The hyperfine ground state of a copper complex with 14 nuclei

A spin 1/2, S₁, has H = Σ A S₁·I (model values, MHz) with 1 × ⁶³Cu (I = 3/2, A = 60), 4 × ³¹P (I = 1/2, A = 40), 1 × ¹⁴N (I = 1, A = 20), 4 × ³¹P (I = 1/2, A = 1) and 4 × ¹H (I = 1/2, A = −4). Bound the lowest energy E₀.

Bounds are rounded outwards (lower ones down, upper ones up), term by term in the sums for δ. Errors come from the printed bounds.

E₀ is at least the sum of the minima of H's parts, and for spins a ≤ b a dot product lies between −a(b+1) and ab. Nucleus by nucleus, E₀ ≥ −60×(1/2)×(3/2 + 1) − 4×40×(1/2)×(1/2 + 1) − 20×(1/2)×(1 + 1) − 4×1×(1/2)×(1/2 + 1) − 4×4×(1/2)×(1/2) = −222.

Call the groups' total spins S₂ to S₆. A star of bonds has no sign problem, so by Perron–Frobenius the ground state has each at its largest size, K = 3/2 for S₂, 4×1/2 = 2 for S₃, 1 for S₄, 4×1/2 = 2 for S₅ and 4×1/2 = 2 for S₆. Lieb–Mattis gives its total spin, S = |3/2 + 2 + 1 + 2 − 2 − 1/2| = 4. The collinear state gives E₀ ≤ −(1/2)×(60×3/2 + 40×2 + 20×1 + 1×2 + 4×2) = −100, and group by group E₀ ≥ −60×(1/2)×(3/2 + 1) − 40×(1/2)×(2 + 1) − 20×(1/2)×(1 + 1) − 1×(1/2)×(2 + 1) − 4×(1/2)×2 = −160.5.

Slice the couplings into nested layers, each with one coupling to a sum of spins S(…):
  20 S₁·S₂ ≥ −20×(1/2)×(3/2 + 1) = −25
  20 S₁·S(2,3) ≥ −20×(1/2)×(7/2 + 1) = −45
  19 S₁·S(2,3,4) ≥ −19×(1/2)×(9/2 + 1) = −52.25
  S₁·S(2,3,4,5) ≥ −1×(1/2)×(13/2 + 1) = −3.75
  −4 S₁·S₆ ≥ −4×(1/2)×2 = −4
So E₀ ≥ −130.

The negative couplings give at least −4, and the positive ones can be treated better. For spin 1/2 and A > 0 the ground state has every group up and the central spin down, mixed with single flip-flops. Its energy is −ΣAK/2 − δ, where the secular equation reads δ = Σ A²K/(2ΣAK + 2δ − A). Here 2ΣAK = 384 and A²K = 60²×3/2 = 5400, 40²×2 = 3200, 20²×1 = 400, 1²×2 = 2. The right side falls with δ, so upper and lower bounds alternate, starting from half the largest A:
  δ ≤ 30 gives δ ≥ 5400/384 + 3200/404 + 400/424 + 2/443 ≥ 14.06 + 7.92 + 0.94 + 0.004 = 22.924
  δ ≥ 22.924 gives δ ≤ 5400/369.848 + 3200/389.848 + 400/409.848 + 2/428.848 ≤ 14.61 + 8.21 + 0.98 + 0.005 = 23.805
  δ ≤ 23.805 gives δ ≥ 5400/371.61 + 3200/391.61 + 400/411.61 + 2/430.61 ≥ 14.531 + 8.171 + 0.971 + 0.004 = 23.677
  δ ≥ 23.677 gives δ ≤ 5400/371.354 + 3200/391.354 + 400/411.354 + 2/430.354 ≤ 14.542 + 8.177 + 0.973 + 0.005 = 23.697
So E₀ ≥ −4 − (384/4 + 23.697) = −123.697.

From above, couple spins of sizes a and b to c (a ⊗ b → c), step by step. In a coupled state Sᵢ acts as gᵢS(X) (projection theorem), with g = 1 at first. Joining X to Y adds the energy G times the product S(X)·S(Y), where G = Σ A gᵢgⱼ over the bonds between them:
  Align S(2,3) to 7/2: g = 3/7 for spin 3/2 and 4/7 for spin 2.
  S₁ with S(2,3), 1/2 ⊗ 7/2 → 3: product (12 − 0.75 − 15.75)/2 = −2.25, G = 60×(3/7) + 40×(4/7) = 340/7, energy −765/7; g scales by (0.75 − 2.25)/12 = −1/8 and 9/8.
  S(1,2,3) with S₄, 3 ⊗ 1 → 4: product (20 − 12 − 2)/2 = 3, G = 20×(−1/8) = −2.5, energy −7.5; g scales by (12 + 3)/20 = 3/4 and 1/4.
  S(1,2,3,4) with S₆, 4 ⊗ 2 → 2: product (6 − 20 − 6)/2 = −10, G = −4×(−3/32) = 0.375, energy −3.75; g scales by (20 − 10)/6 = 5/3 and −2/3.
  S(1,2,3,4,6) with S₅, 2 ⊗ 2 → 4: product (20 − 6 − 6)/2 = 4, G = 1×(−5/32) = −5/32, energy −0.625.
So E₀ ≤ −765/7 − 7.5 − 3.75 − 0.625 = −6785/56, with S = 4.

Diagonalizing 167 states certifies −123.50 ≤ E₀ ≤ −123.49 MHz. Measured from the upper end, and relative to the 23.49 that it gains below the collinear state, the errors are 419% for nuclei, 158% for groups, 28% for layers, 0.88% for δ and 9.9% for the coupled state. At total Sᶻ = 4, ⟨Sᶻ⟩ ≈ −0.343 for S₁, 1.249 for S₂, 1.720 for S₃, 0.886 for S₄, 1.982 for S₅ and −1.493 for S₆, which add up to it apart from rounding.